Proving Temple's hypothesis for ¹Σ⁺ and ³Σ⁺ in two electrons on three charges 1/2 (line with spacings R and 2R, R = 2.5 bohr)

Two electrons move in the continuum around fixed point charges: X(1), X(2) and X(3) lie on a line in that order, with spacings R and 2R, where R = 2.5. In atomic units Ĥ = h₁ + h₂ + 1/r₁₂, with h = −∇²/2 − (1/2)/r_X(1) − (1/2)/r_X(2) − (1/2)/r_X(3). Energies omit the Coulomb energy among the centres, (1/4)/2.5 + (1/4)/5 + (1/4)/7.5 ≈ 0.183. The point group is C∞v, of whose rotations about the z axis only multiples of 45° are used to sort the states. In each of the sectors ¹Σ⁺ (totally symmetric) and ³Σ⁺, the levels are E₀ ≤ E₁ ≤ …, with each multiplet counted once. How much repulsion must a bound on E₁ keep for Temple's inequality to bound E₀?

Bounds are rounded outwards (lower ones and ρ down, upper ones up). Gaps and widths come from the printed numbers, and the gaps are rounded up.

For a normalized ψ of K symmetrized correlated Gaussians, λ = ⟨Ĥ⟩ is an upper bound and r = (Ĥ − λ)ψ is the residual. If λ < ρ ≤ E₁, then (Ĥ − E₀)(Ĥ − ρ) ≥ 0, which gives Temple's E₀ ≥ λ − ‖r‖²/(ρ − λ). Even with half its kinetic energy, h is certified to stay above −0.6. So with T the electrons' kinetic energy and any s > 0, Ĥ + c ≥ (T + s)/2 for c = 1.2 + s/2. Dividing the product by Ĥ + c discounts the residual's short wavelengths, and gives the weighted bound E₀ ≥ λ − μ(ρ + c)/(ρ − λ) for a certified μ ≥ 2⟨r|(T + s)⁻¹|r⟩. Both norms are rounded up far enough to cover the rounding of λ.

The states of h below −0.053 are counted by the eigenvalues above 1 of its Birman–Schwinger kernel. Expanding that in 1518 Sturmians, with a bound on the rest, shows that eigenvalue number 31 is at most 0.973, so there are only 30: 10×σ + 6×π + 3×δ + φ. Gaussian orbitals |i⟩ approximate those, and 5×σ + 3×π + δ more allow for correlation. Bounds on their residuals prove h ≥ Σ eᵢ|i⟩⟨i| − 0.053(1 − P), where P projects on all 43. These are the main ones used below, with their radius about the centre of charge, their mean inverse distance from each kind of centre (which shows where they sit) and their e:

orbital | √⟨r²⟩ | ⟨1/r_X(1)⟩ | ⟨1/r_X(2)⟩ | ⟨1/r_X(3)⟩ | e
1σ | 3.07 | 0.50 | 0.57 | 0.18 | −0.4208
2σ | 4.58 | 0.24 | 0.24 | 0.46 | −0.2912
3σ | 5.52 | 0.31 | 0.33 | 0.24 | −0.1969
4σ | 7.4 | 0.19 | 0.18 | 0.16 | −0.1496
5σ | 9.9 | 0.12 | 0.13 | 0.16 | −0.1194
6σ | 12 | 0.13 | 0.14 | 0.11 | −0.0935
7σ | 14 | 0.10 | 0.10 | 0.10 | −0.0798
8σ | 12 | 0.11 | 0.11 | 0.11 | −0.0779

Without repulsion a configuration has its bare energy, the sum of its e. A state with an electron outside P is only known to lie above −0.4208 − 0.053 = −0.4738, a ceiling on every bound from these orbitals. Bazley's projection restores part of the repulsion: by Cauchy–Schwarz, 1/r₁₂ is at least the operator that is (Q r₁₂ Q)⁻¹ on a set Q of configurations and 0 elsewhere, so that replacement lowers every level. A bound is set either by an eigenvalue of the matrix inside Q or by something left outside. Q starts from the lowest two configurations. Each later step adds the lowest one outside if that holds the bound down, and otherwise the one that gains most at that step. The first few give a certificate: with their bare energies D on a diagonal and a rounded matrix M ≥ Q r₁₂ Q, completing squares in D + M⁻¹ − x leaves as many negative ones as there are eigenvalues below x. That is done with the exact M⁻¹ and shown rounded, without terms under 0.0005, and rounding M and x can leave it a little below the table's row for the same configurations. The conclusions use each table's last row, and not these short certificates. Each table also shows how far below λ the two bounds on E₀ fall with that ρ, rounded up.

¹Σ⁺ has 15·16/2 (σ⊗σ) + 9·10/2 (π⊗π) + 4·5/2 (δ⊗δ) + 1·2/2 (φ⊗φ) = 176 configurations. With K = 256 (19 s), λ = −0.5621041, ‖r‖² = 0.000927, s = 0.2, c = 1.3 and μ = 8.75×10⁻⁷.

added to Q | its bare energy | ρ set by | ρ | ρ − λ | Temple gap | weighted gap
nothing |  | 1σ 2σ | −0.712 | −0.1498959 | no bound | no bound
(1σ)² | −0.4208 − 0.4208 = −0.8416 | 1σ 3σ | −0.618 | −0.0558959 | no bound | no bound
1σ 2σ | −0.4208 − 0.2912 = −0.7120 | (2σ)² | −0.583 | −0.0208959 | no bound | no bound
1σ 3σ | −0.4208 − 0.1969 = −0.6177 | 1σ 4σ | −0.571 | −0.0088959 | no bound | no bound
(2σ)² | −0.2912 − 0.2912 = −0.5824 | Q's matrix | −0.569 | −0.0068959 | no bound | no bound
1σ 4σ | −0.4208 − 0.1496 = −0.5704 | 1σ 5σ | −0.541 | 0.0211041 | 0.0440 | 0.0000315
1σ 5σ | −0.4208 − 0.1194 = −0.5402 | 1σ 6σ | −0.515 | 0.0471041 | 0.0197 | 0.0000146
1σ 6σ | −0.4208 − 0.0935 = −0.5143 | Q's matrix | −0.501 | 0.0611041 | 0.0152 | 0.0000115
all 176 |  | Q's matrix | −0.495 | 0.0671041 | 0.0139 | 0.0000105

In this order it takes five configurations to lift ρ above λ. For the first five, with x = −0.501:

rows of M | rows of M⁻¹, to four decimals | diagonal of D + M⁻¹ − x
3.36  −0.61  0.62  −0.46  −0.63 | 0.3158  0.0288  −0.0255  0.0207  0.0288 | −0.0248
−0.61  5.26  −1.32  0.90  −0.39 | 0.0288  0.2108  0.0468  −0.0265  0.0148 | −0.0002
0.62  −1.32  5.14  −0.91  −0.27 | −0.0255  0.0468  0.2153  0.0292  0.0092 | 0.0986
−0.46  0.90  −0.91  4.94  −0.22 | 0.0207  −0.0265  0.0292  0.2149  0.0080 | 0.1335
−0.63  −0.39  −0.27  −0.22  7.22 | 0.0288  0.0148  0.0092  0.0080  0.1424 | 0.0730

The quadratic form is about 0.134(v₄ + 0.155v₁ − 0.198v₂ + 0.219v₃ + 0.060v₅)² + 0.0922(v₃ − 0.326v₁ + 0.570v₂ + 0.081v₅)² + 0.0719(v₅ + 0.417v₁ + 0.169v₂)² − 0.0503(v₁ − 0.894v₂)² + 0.0028v₂². Outside Q nothing is below 1σ 5σ at −0.5402, so E₁ ≥ −0.5402.

³Σ⁺ has 15·14/2 (σ⊗σ) + 9·8/2 (π⊗π) + 4·3/2 (δ⊗δ) = 147 configurations. With K = 256 (19 s), λ = −0.54631380, ‖r‖² = 0.000719, s = 0.2, c = 1.3 and μ = 4.90×10⁻⁷.

added to Q | its bare energy | ρ set by | ρ | ρ − λ | Temple gap | weighted gap
nothing |  | 1σ 3σ | −0.618 | −0.07168620 | no bound | no bound
1σ 2σ | −0.4208 − 0.2912 = −0.7120 | 1σ 4σ | −0.571 | −0.02468620 | no bound | no bound
1σ 3σ | −0.4208 − 0.1969 = −0.6177 | Q's matrix | −0.552 | −0.00568620 | no bound | no bound
1σ 4σ | −0.4208 − 0.1496 = −0.5704 | 1σ 5σ | −0.541 | 0.00531380 | 0.136 | 0.00006999
1σ 5σ | −0.4208 − 0.1194 = −0.5402 | 1σ 6σ | −0.515 | 0.03131380 | 0.0230 | 0.00001229
1σ 6σ | −0.4208 − 0.0935 = −0.5143 | 1σ 7σ | −0.501 | 0.04531380 | 0.0159 | 0.00000864
1σ 7σ | −0.4208 − 0.0798 = −0.5006 | 1σ 8σ | −0.499 | 0.04731380 | 0.0152 | 0.00000830
all 147 |  | ceiling | −0.474 | 0.07231380 | 0.00995 | 0.00000560

In this order it takes three configurations to lift ρ above λ. For the first three, with x = −0.443:

rows of M | rows of M⁻¹, to four decimals | diagonal of D + M⁻¹ − x
6.17  −0.80  −0.26 | 0.1654  0.0235  0.0067 | −0.1036
−0.80  5.71  −0.25 | 0.0235  0.1787  0.0069 | 0.0040
−0.26  −0.25  7.32 | 0.0067  0.0069  0.1371 | 0.0097

The quadratic form is about −0.104(v₁ − 0.226v₂ − 0.064v₃)² + 0.0101(v₃ + 0.835v₂)² + 0.0023v₂². Outside Q nothing is below 1σ 5σ at −0.5402, so E₁ ≥ −0.5402.

Below, E₀ is enclosed by λ and the smallest gap. Separate Ritz calculations bound E₁ from above. The width of E₀'s enclosure is given relative to the ionization energy (the ion's ground energy, from a separate trial function, less this level's upper bound: −0.420 + 0.562 = 0.142 for ¹Σ⁺, −0.420 + 0.546 = 0.126 for ³Σ⁺).

sector | leading configurations of E₀ → E₁ (uncertified) | E₀ | width | E₁ | E₁ − E₀
¹Σ⁺ | (1σ)² (42%) → 1σ 2σ (32%) | [−0.5621146, −0.5621041] | 0.0074% | [−0.495, −0.490] | [0.067, 0.073]
³Σ⁺ | 1σ 2σ (90%) → not identified | [−0.54631940, −0.54631380] | 0.0044% | [−0.474, −0.454] | [0.072, 0.093]

The second Ritz value of ψ's Gaussians, −0.451 in ³Σ⁺, is above E₁ and would be a false ρ. The lowest triplet is ³Σ⁺, as the same methods give at least −0.4738 in every other sector.